Magnetization curves of an Ising model on the Shastry–Sutherland lattice, with J₁, J₂, J₃ and J₆

The infinite Shastry–Sutherland lattice has sites (1,−2), (−2,−1), (2,1), (−1,2), repeated with periods (6,0) and (0,6), with metric R² = x² + y². Each site has a spin σ = ±1, and H = Σ J σᵢσⱼ, counting each pair once, with couplings labelled by symmetry class.

class | R² | example | pairs per site
1 | 8 | (4,−1) to (2,1) | 1/2
2 | 10 | (2,1) to (−1,2) | 2
3 | 20 | (−2,−1) to (2,1) | 1
6 | 36 | (−4,1) to (2,1) | 2

Bound the least energy per site E₀ at each magnetization M from 0 to 1/3, for (J₁, J₂, J₃, J₆) = (3, 3, 2, 1).

With spatial averages M = ⟨σ⟩ and C = ⟨σᵢσⱼ⟩, the energy per site is E = (1/2)J₁C₁ + 2J₂C₂ + J₃C₃ + 2J₆C₆. An inequality that holds in every state of a small cluster can be averaged over all the cluster's symmetry images. That makes it a linear constraint on these moments in any configuration, periodic or not. Below, a, b, c, … are the values on a cluster's sites, in order, and brackets give the classes of their pairs. Coexisting domains of two structures attain the chord between their points (M, E). Kanamori's method proves a chord to be E₀ by writing E minus the chord as a sum of nonnegative terms.

For (3, 3, 2, 1), E = (3/2)C₁ + 6C₂ + 2C₃ + 2C₆. A search of periodic cells suggests these structures, with moments (M, C₁, C₂, C₃, C₆):
I: σ = −1 only where 2x + 3y ≡ 1, 2, 4, 5, 7, 8, 10, 11 mod 24 (16-site cell); (0, −1/2, −1/4, 0, −1/2); E = −13/4
II: σ = −1 only at (−2,−7), (4,−7), (−7,−4), (−1,−4), (1,−2), (7,−2), (−4,1), (2,1), (−7,2), (5,2), (−2,5), (10,5), (2,7), (8,7), (−5,10), (7,10), with periods (18,0), (0,18) (36-site cell); (1/9, −1/3, −1/3, −1/9, −1/9); E = −53/18
III: σ = −1 only where x − y ≡ 0, 2 mod 5 (20-site cell); (1/5, 1/5, −1/5, −1/5, −3/5); E = −5/2
IV: σ = −1 only where x − y ≡ 0, 1, 8 mod 9 (12-site cell); (1/3, 1/3, −1/3, 1/3, −1/3); E = −3/2

On the triangle a (1,−2), b (−4,1), c (1,4) [ab, bc in a further class 5, with R² = 34; ac in 6], ⟨(a−b+c)²⟩ = 3 + 2C₆ − 4C₅ ≥ 1, as the sum is odd, so 1 + C₆ − 2C₅ ≥ 0. On the 5-site cluster a (1,−2), b (−2,−1), c (2,1), d (−1,2), e (1,4) [de in 1; ab, ac, bd, cd, ce in 2; ad, bc in 3; be in 5; ae in 6], ⟨(a+b+c+d+e)²⟩ = 5 + 2C₁ + 10C₂ + 4C₃ + 2C₆ + 2C₅ ≥ 1, so 2 + C₁ + 5C₂ + 2C₃ + C₆ + C₅ ≥ 0. Adding these two with weights 1 and 2 cancels C₅ and leaves L₁ = 5 + 2C₁ + 10C₂ + 4C₃ + 3C₆ ≥ 0.
On (4,−1), (−1,2), (1,4) [bc in 1; ab, ac in 5], (b+c−a)² ≥ 1 gives 1 + C₁ − 2C₅ ≥ 0. On a (1,−2), b (−2,−1), c (2,1), d (−1,2), e (1,4) [de in 1; ab, ac, bd, cd, ce in 2; ad, bc in 3; be in 5; ae in 6], ⟨(a+b+c+d+e)²⟩ = 5 + 2C₁ + 10C₂ + 4C₃ + 2C₆ + 2C₅ ≥ 1, so 2 + C₁ + 5C₂ + 2C₃ + C₆ + C₅ ≥ 0. Adding these two with weights 1 and 2 cancels C₅ and leaves L₂ = 5 + 3C₁ + 10C₂ + 4C₃ + 2C₆ ≥ 0.
On a (1,−2), b (−2,−1), c (4,−1), d (−4,1), e (2,1), f (−1,2), g (5,2), k (1,4), l (4,5), m (2,7), add these lines, whose means follow the arrows:
  −(a + b + c + d + g + l + m) − 2(f + k) − 3e → −14M
  2fk + bd + ce + lm → 5C₁
  2(ef + ek) + ab + ac + ae + bf + cg + df + eg + gl + kl + km → 14C₂
  af + be + el + gk → 4C₃
  ak + bc + cl + de + em + fg → 6C₆
Over 2¹⁰ states the least sum is −9, so L₃ = 9 − 14M + 5C₁ + 14C₂ + 4C₃ + 6C₆ ≥ 0.
On a (2,−5), b (−1,−4), c (5,−4), d (1,−2), e (7,−2), f (−2,−1), g (4,−1), k (2,1), l (8,1), m (−1,2), o (5,2), p (1,4), r (7,4), s (4,5), add:
  −(a + b + f + l + r + s) − 2(c + e + g + k + m + p) − 3(d + o) → −24M
  2(ce + gk + mp) + bd + or → 8C₁
  2(ac + ad + cg + df + dg + dk + eg + el + fm + go + km + ko + kp + lo + os + ps) + ab + bf + lr + rs → 36C₂
  2(cd + dm + eo + op) + ag + fk + gl + ks → 12C₃
  ak + bc + bm + co + de + dp + er + fg + gs + kl + mo + pr → 12C₆
Over 2¹⁴ states the least sum is −20, so L₄ = 5 − 6M + 2C₁ + 9C₂ + 3C₃ + 3C₆ ≥ 0.
On a cluster of 16 sites, optimized weights (not listed), checked on all 2¹⁶ states, give L₅ = 39 − 42M + 19C₁ + 68C₂ + 20C₃ + 24C₆ ≥ 0.
Chord I–II is not proved: E − ((11/4)M − 489/148) = (6/37)L₁ + (5/296)L₂ + (5/296)L₃ + (5/37)L₄ + (3/74)L₅ ≥ 0 falls 2/37 short, at moments (7/111, −11/37, −1/3, −5/111, −11/37) for which no structure was found.
On the square a (1,−2), b (−2,−1), c (2,1), d (−1,2) [ab, ac, bd, cd in 2; ad, bc in 3], ⟨(a+b+c+d−1)²⟩ = 5 − 8M + 8C₂ + 4C₃ ≥ 1, so L₆ = 1 − 2M + 2C₂ + C₃ ≥ 0.
Chord II–III is exact, as E − (5M − 7/2) = (1/6)L₃ + (1/3)L₄ + (1/3)L₆ ≥ 0.
On (−4,1), (2,1) [in class 6], L₇ = ⟨(1−a)(1−b)⟩ = 1 − 2M + C₆ ≥ 0.
On (1,−2), (2,1), (1,4) [ab, bc in 2; ac in 6], (a+b+c)² ≥ 1 gives L₈ = 1 + 2C₂ + C₆ ≥ 0.
On a (1,−2), b (2,1), c (−1,2), d (1,4) [cd in 1; ab, bc, bd in 2; ac in 3; ad in 6], ⟨(a+b+c+d−1)²⟩ = 5 − 8M + 2C₁ + 6C₂ + 2C₃ + 2C₆ ≥ 1, so L₉ = 2 − 4M + C₁ + 3C₂ + C₃ + C₆ ≥ 0.
Chord III–IV is exact, as E − ((15/2)M − 4) = (1/2)L₆ + (1/4)L₇ + (1/4)L₈ + (3/2)L₉ ≥ 0.

So in a field, with energy E − hM, M = 1/5 for 5 < h < 15/2. This leaves out the structures next to an unproved chord. A linear program at fixed M also bounds E₀, starting from the range that the one-site moment leaves each term alone (Fréchet's inequalities). The table gives its bound at the M of I, II, III and IV as larger clusters are admitted, and the worst gap there, relative to the 13/4 by which I beats a random arrangement with the same M, which has E = 0.

M | 0 | 1/9 | 1/5 | 1/3 | gap
each term alone (Fréchet) | −23/2 | −161/18 | −69/10 | −23/6 | 254%
plus L on ≤ 3 sites | −15/2 | −113/18 | −53/10 | −23/6 | 131%
plus L on ≤ 4 sites | −4 | −19/6 | −5/2 | −3/2 | 23%
plus L on ≤ 5 sites | −7/2 | −55/18 | −5/2 | −3/2 | 7.7%
plus L on ≤ 10 sites | −13/4 | −3 | −5/2 | −3/2 | 1.7%
plus L on ≤ 14 sites | −13/4 | −53/18 | −5/2 | −3/2 | 0
plus L on ≤ 16 sites | −13/4 | −53/18 | −5/2 | −3/2 | 0

The searches whose results were kept took 2 s.